6 particles with the Coulomb repulsion 1/r in a periodic 3D cell

6 identical classical particles lie in a periodic cell of volume 6, which is a cube. They and their images interact by v(r) = 1/r, in a uniform neutralizing background. Enclose e₀, the least value of the energy per particle e.

Bounds, including those on the frustration, are rounded outwards (lower ones down, upper ones up). Gaps come from the printed bounds.

The edges are 1.817, 1.817, 1.817, and the wave exp(2πik·x) with indices (n₁ n₂ n₃) has k² = q/3.302, where q = n₁² + n₂² + n₃². Take Ewald's split v = s + w with s = erfc(√π r)/r, and let a hat denote the Fourier transform. Then e = b + ½ Σ s(r) + ½ Σ m ŵ(k). The first sum is over a particle's partners and images, averaged over particles, and the second over k ≠ 0, with m = |Σ exp(2πik·x)|²/36. The constant is b = [−ŝ(0) − w(0)]/2 = −1.5. Both sums are nonnegative, and a particle's own images give 8.66×10⁻⁶, so e₀ ≥ −1.5000.

A Bravais lattice fits if its reciprocal basis has integer indices with determinant ±6. The best found are:
basis | q | first three r (partners) | ½ Σ s | ½ Σ m ŵ | e, at most
(1 −1 −1) (1 1 −1) (1 0 2) | 3, 3, 5 | 0.857 (2), 1.133 (4), 1.285 (4) | 0.048217 | 0.049324 | −1.40245
(1 −1 0) (1 0 2) (2 1 0) | 2, 5, 5 | 0.909 (4), 1.049 (2), 1.388 (4) | 0.0594 | 0.0865 | −1.3541
(1 0 1) (0 2 0) (1 −1 −2) | 2, 4, 6 | 0.857 (2), 1.004 (4), 1.354 (4) | 0.0619 | 0.0878 | −1.3503
(1 0 1) (0 2 0) (1 0 −2) | 2, 4, 5 | 0.857 (2), 0.909 (2), 1.249 (4) | 0.0661 | 0.0892 | −1.3447
The best of 304 numerical descents is lower by 2.0×10⁻⁵ (before rounding). Its fractional coordinates are about (0 0 0), (0.25 0.5 0.25), (0.33 0 0.67), (0.59 0.5 0.92), (0.67 0 0.33), (0.92 0.5 0.59). A particle's nearest partners average 2 at 0.86, 2 at 1.12, 4 at 1.19 and 4 at 1.35, and its verified energy gives e₀ ≤ −1.40247.

Following Delsarte and Yudin, move a function g(x) = Σ g_k cos(2πk·x)/6 from the first sum to the second. Both stay nonnegative if g lies below s summed over images and g_k ≥ −ŵ(k), and the bound rises by [g₀ − g(0)]/2. Linear programs find g, and Taylor bounds on boxes prove the inequality. Gaps are relative to the 0.0975 between b and the upper bound. Unused waves have g_k = 0, so their ½ Σ m ŵ is dropped, which is listed for the best trial on the same scale. The relaxed (dual) optimum can give an unused wave an impossible m ≤ −0.002, and the first with k² < 5.5 is named.
q up to | waves | lower bound | gap | dropped | violated | seconds
1 | 6 | −1.4755 | 75% | 51% | m(1 1 0) = −0.10 | 0.2
2 | 18 | −1.4691 | 68% | 51% | m(2 2 1) = −0.087 | 0.2
4 | 32 | −1.4386 | 37% | 3.2% | m(2 2 1) = −0.074 | 0.09
8 | 92 | −1.4310 | 29% | under 0.1% | m(2 2 1) = −0.086 | 0.2
12 | 178 | −1.4299 | 28% | under 0.1% | – | 0.4
16 | 256 | −1.42986 | 28% | under 0.1% | – | 0.1
So −1.42986 ≤ e₀ ≤ −1.40247.

Some waves of the best certificate, with m averaged over those related by symmetry (uncertified; 0 means zero within the solvers' tolerance):
indices | number | q | k | ŵ | ŵ + g_k | m, relaxed | m, trial
(1 0 0) | 6 | 1 | 0.550 | 0.406 | 0.393 | 0 | 0
(1 1 0) | 12 | 2 | 0.778 | 0.0784 | 0.0533 | 0 | 6×10⁻⁵
(1 1 1) | 8 | 3 | 0.953 | 0.0202 | 0 | 0.34 | 0.50
(2 0 0) | 6 | 4 | 1.101 | 0.00584 | 0 | 0.25 | 0.33
(2 1 0) | 24 | 5 | 1.231 | 0.00181 | 0 | 0.24 | 0.082
(2 1 1) | 24 | 6 | 1.348 | 0.000581 | 0 | 0.27 | 0.17
(2 2 0) | 12 | 8 | 1.557 | 6.50×10⁻⁵ | 0.0026 | 0 | 0.17
(2 2 1) | 24 | 9 | 1.651 | 2.23×10⁻⁵ | 0.0013 | 0 | 0.16
(3 0 0) | 6 | 9 | 1.651 | 2.23×10⁻⁵ | 5.4×10⁻⁵ | 0 | 0.35
Over all waves, and from unrounded values, the trial's ½ Σ (ŵ + g_k) m is 19% of the gap, with 10% from (2 2 0), and its pairs' s − g is the rest.

The infinite bcc crystal has e = −1.44423. This cell provably frustrates it, by between 0.014 and 0.042 per particle.